Two qubits, and one mode with transverse coupling

With Pauli matrices X, Y, Z and an untruncated oscillator a, in units of a's quantum,
H = Z₁ + Z₂ + a†a + 0.4(X₁ − X₂)(a + a†).
Bound the ground energy E from below, by sums of squares and by constraints on the ground state's moments.

Bounds are rounded outwards (lower ones down, upper ones up). Gaps and percentages come from the printed numbers, unless stated otherwise.

H is real and commutes with Z₁Z₂(−1)^(a†a) and the relabelling (2 → 1, 1 → 2, a → −a). A Ritz state with up to 8 quanta gives E ≤ −2.12408159, which is S ≈ 0.124 below the uncoupled level at −2.000. Dropping the square A†A with A = 0.4(X₁ − X₂) + a leaves −0.32 + Z₁ + Z₂ + 0.32X₁X₂, so E ≥ −2.3455, a gap of 1.8 S.

Any other squares A†A may be dropped too, if what remains acts on the qubits alone. Letting A combine a, a† and qubit operators of the same symmetry gives −2.1272, closing 99% of that gap. Further terms in A, the best pair first, with the runners-up in brackets:
X₁X₂a and X₁X₂a†: −2.12425, 99.9% closed (in their place, the pair with Z₁Z₂a would reach about −2.12454 and that with Y₁Y₂a −2.12483).

Pruned and rounded, such a certificate is H = R + Σ Qᵢⱼvᵢ†vⱼ, with Q positive semidefinite and given by its lower triangle:
v = (X₁ − X₂, i(Y₁ − Y₂), a, a†),
Q = [0.277; −0.244, 0.236; 0.275, −0.133, 0.918; 0.125, −0.133, 0, 0.082].
Expanding reproduces H's terms with oscillators, here up to adjoints and relabelling:
X₁a: 0.275 + 0.125 = 0.4
a†a: 0.918 + 0.082 = 1
iY₁a: 0.133 − 0.133 = 0
What remains is R = −1.108 + 0.512(Z₁ + Z₂) + 0.554X₁X₂ + 0.472Y₁Y₂, whose lowest eigenvalue gives E ≥ −2.136. This short version closes 95% of the first gap.

Allowing every A that is linear in the oscillator is the same as minimizing ⟨H⟩ over moments of degree 2 with all ⟨A†A⟩ ≥ 0, and gives −2.124094. An eigenstate also has ⟨[H, O]⟩ = 0, which that optimum violates. For example, with shares from unrounded bounds:
[H, X₁X₂a²] = 0.8(X₁a − X₂a) − 2X₁X₂a² + 2i(X₁Y₂a² + Y₁X₂a²) has the mean 2.6e-4. Imposed alone, it closes under 1% of what is left.
A ground state has ⟨O†[H, O]⟩ ≥ 0 as well, since O cannot lower its energy. One case limits the fourth moment:
O = a²: ⟨0.8(X₁a†²a − X₂a†²a) + 2a†²a²⟩ ≤ 0.

In the table O runs over the products whose commutator fits the degree, and ⟨Oᵢ†[H, Oⱼ]⟩ is a positive matrix.
constraints | moments | lower bound | gap/S | time
degree 2: squares | 19 | −2.124094 | 1.0e-4 | 10 ms
and [H, O] | 19 | −2.1240875 | 4.8e-5 | 10 ms
and O†[H, O] | 19 | −2.1240875 | 4.8e-5 | 40 ms
degree 4: squares alone | 44 | −2.124094 | 1.0e-4 | 20 ms
and O†[H, O] for O = a² | 44 | −2.1240831 | 1.2e-5 | 30 ms
and [H, O] | 44 | −2.12408232 | 5.9e-6 | 30 ms
and O†[H, O] | 44 | −2.12408161* | 1.6e-7 | 60 ms
*Proved, but the solver was too inaccurate to tell whether these constraints give more.
Squares of degree 4 alone gain nothing, as their quartic terms cannot cancel. The solver's residuals are bounded with the ground state's ‖aᵏψ‖ ≤ 0.8ᵏ, which follows from taking those powers for O. Maximizing ⟨H⟩ under the last row's constraints gives E ≤ −2.1240815 with no trial state.

With ⟨H⟩ held below the Ritz bound, the sixth row encloses these moments of the equal mixture of ground states:
moment | first row's optimum (uncertified) | proved
⟨Z₁⟩ | −0.950 | [−0.9502, −0.9501]
⟨X₁a⟩ | −0.182 | [−0.1818, −0.1817]
⟨a²⟩ | 0.145 | [0.1454, 0.1455]
⟨a†a⟩ | 0.067 | [0.0669, 0.0670]